Weighted Anderson clusters for the spin-½ Heisenberg cross-coupled ladder

Each cell n ∈ ℤ has spins aₙ and bₙ of length ½ (ħ = 1), and

H = Σₙ [aₙ·aₙ₊₁ + bₙ·bₙ₊₁ + aₙ·bₙ + aₙ·bₙ₊₁ + bₙ·aₙ₊₁].

Bound the ground-state energy per cell, e, by sharing each coupling among its copies in a finite cluster, equally and then optimally.

Gaps come from the printed, rounded bounds.

If the translates of K add up to H, then e is at least K's lowest level. All bounds are verified and rounded outwards. On the consecutive sites a₁, b₁, a₂, b₂ (written a₁…b₂), equal shares give

K = a₁·a₂ + b₁·b₂ + (1/2) (a₁·b₁ + a₂·b₂) + a₁·b₂ + b₁·a₂.

For total spin 0, with a₁ + b₁ of length 0 or 1, the matrix is [[−3/4, 0], [0, −7/4]]. The sectors of K begin at −1.75 for total spin 0 (2 multiplets), −0.75 for 1 (3) and 1.25 for 2 (1). So e ≥ −1.75.

On a₁…a₃, equal shares give

K = (1/2) (a₁·a₂ + a₂·a₃ + a₁·b₁ + a₂·b₂ + b₁·a₂ + b₂·a₃) + b₁·b₂ + a₁·b₂.

The sectors of K begin at −(3 + 2√2)/4 ≈ −1.4571 for total spin ½ (5 multiplets), −0.707 for 3/2 (4) and 1.25 for 5/2 (1). So e ≥ −1.458.

The lowest multiplet has ⟨a₁·a₂⟩ = −0.38 and ⟨a₂·a₃⟩ = −0.48; ⟨a₁·b₁⟩ = 0.250 and ⟨a₂·b₂⟩ = 0.229; ⟨b₁·a₂⟩ = −0.38 and ⟨b₂·a₃⟩ = −0.25. To first order, moving part of a positive coupling to a copy with a higher mean raises the level. Optimizing and rounding gives

K = 0.5 a₁·a₂ + 0.5 a₂·a₃ + b₁·b₂ + a₁·b₁ + a₁·b₂ + 0.4 b₁·a₂ + 0.6 b₂·a₃.

The sectors of K begin at −1.444 for total spin ½, −0.621 for 3/2 and 1.25 for 5/2. So e ≥ −1.444.

Matrix-product states of bond dimension χ give e ≤ −0.968 (χ = 2), −1.122 (χ = 4), −1.148 (χ = 8) and −1.151 (χ = 16 to 48). For 12 of the 21 clusters tried, picked by their results, the table has the lower bound with equal shares, that level's total spin, and the bound with optimized shares. A gap is the distance to −1.151 as a fraction of |e| ≈ 1.151.

cluster | spins | states | equal shares | total spin | gap | optimized | gap | time
a₁…b₂ | 4 | 16 | −1.75 | 0 | 52% | −1.75 | 52% | 0.01 s
a₁…a₃ | 5 | 32 | −1.458 | ½ | 27% | −1.444 | 25% | 0.02 s
a₁…b₃ | 6 | 64 | −1.25 | 1 | 8.6% | −1.25 | 8.6% | 0.02 s
a₁…a₄ | 7 | 128 | −1.306 | ½ | 13% | −1.25 | 8.6% | 0.05 s
a₁…b₄ | 8 | 256 | −1.299 | 0 | 13% | −1.25 | 8.6% | 0.09 s
a₁…a₅ | 9 | 512 | −1.266 | ½ | 10% | −1.223 | 6.3% | 0.3 s
a₁…b₅ | 10 | 1024 | −1.208 | 1 | 5.0% | −1.187 | 3.1% | 0.6 s
b₁…a₆ | 10 | 1024 | −1.329 | 0 | 15% | −1.223 | 6.3% | 0.8 s
a₁…a₆ | 11 | 2048 | −1.240 | ½ | 7.7% | −1.187 | 3.1% | 2 s
a₁…b₆ | 12 | 4096 | −1.225 | 0 | 6.4% | −1.187 (unconverged) | 3.1% | 9 s
b₁…b₇ | 13 | 8192 | −1.224 | ½ | 6.3% | −1.180 | 2.5% | 11 s
a₁…b₇ | 14 | 16384 | −1.190 | 1 | 3.4% | −1.169 (unconverged) | 1.6% | 18 s

So −1.169 ≤ e ≤ −1.151. The lower bound comes from the row a₁…b₇, by a separate certificate that is not printed. Optimized, a₁…b₅ already beats the −1.190 of 14 spins with equal shares.

On b₁…b₇, the rounded shares below, listed from left to right, prove e ≥ −1.182. This cluster's −1.180 in the table above uses the shares before rounding. At the optimum, some state of the lowest level gives all copies of a term one mean. The means are uncertified.

term | copies' means at equal shares | new shares | common mean at the optimum | trial state
aₙ·aₙ₊₁ | −0.37, −0.34, −0.36, −0.32, −0.42 | 0.12, 0.26, 0.31, 0.23, 0.08 | −0.358 | −0.350
bₙ·bₙ₊₁ | −0.52, −0.35, −0.34, −0.35, −0.32, −0.38 | 0.02, 0.11, 0.25, 0.31, 0.23, 0.08 | −0.357 | −0.350
aₙ·bₙ | 0.25, 0.25, 0.25, 0.25, 0.25, 0.25 | −0.27, 0.07, 0.37, 0.44, 0.37, 0.02 | 0.250 | 0.250
aₙ·bₙ₊₁ | −0.42, −0.39, −0.40, −0.36, −0.42 | 0.11, 0.26, 0.32, 0.23, 0.08 | −0.362 | −0.350
bₙ·aₙ₊₁ | −0.42, −0.32, −0.30, −0.32, −0.29, −0.38 | 0.02, 0.12, 0.25, 0.3, 0.23, 0.08 | −0.352 | −0.350

Periodic rings have the uncertified energies per cell −1.1862 for 6 cells (below [−1.169, −1.151]), −1.1175 for 7 (above) and −1.1671 for 8 (inside).

With coupling J on bₙ·aₙ₊₁, the cluster a₁…a₃ has these rounded best shares. The upper bounds use χ ≤ 16.

J | equal-share bound | shares of aₙ·aₙ₊₁ | aₙ·bₙ | bₙ·aₙ₊₁ | e ≥ | e ≤
0.25 | −1.3125 | 0.5, 0.5 | 1.1, −0.1 | 0.1, 0.15 | −1.264 | −0.984
0.5 | −1.340 | 0.5, 0.5 | 1, 0 | 0.25, 0.25 | −1.312 | −1.019
1.5 | −1.648 | 0.5, 0.5 | 0.5, 0.5 | 0.5, 1 | −1.625 | −1.369
2 | −1.895 | 0.5, 0.5 | 0.75, 0.25 | 0.5, 1.5 | −1.863 | −1.658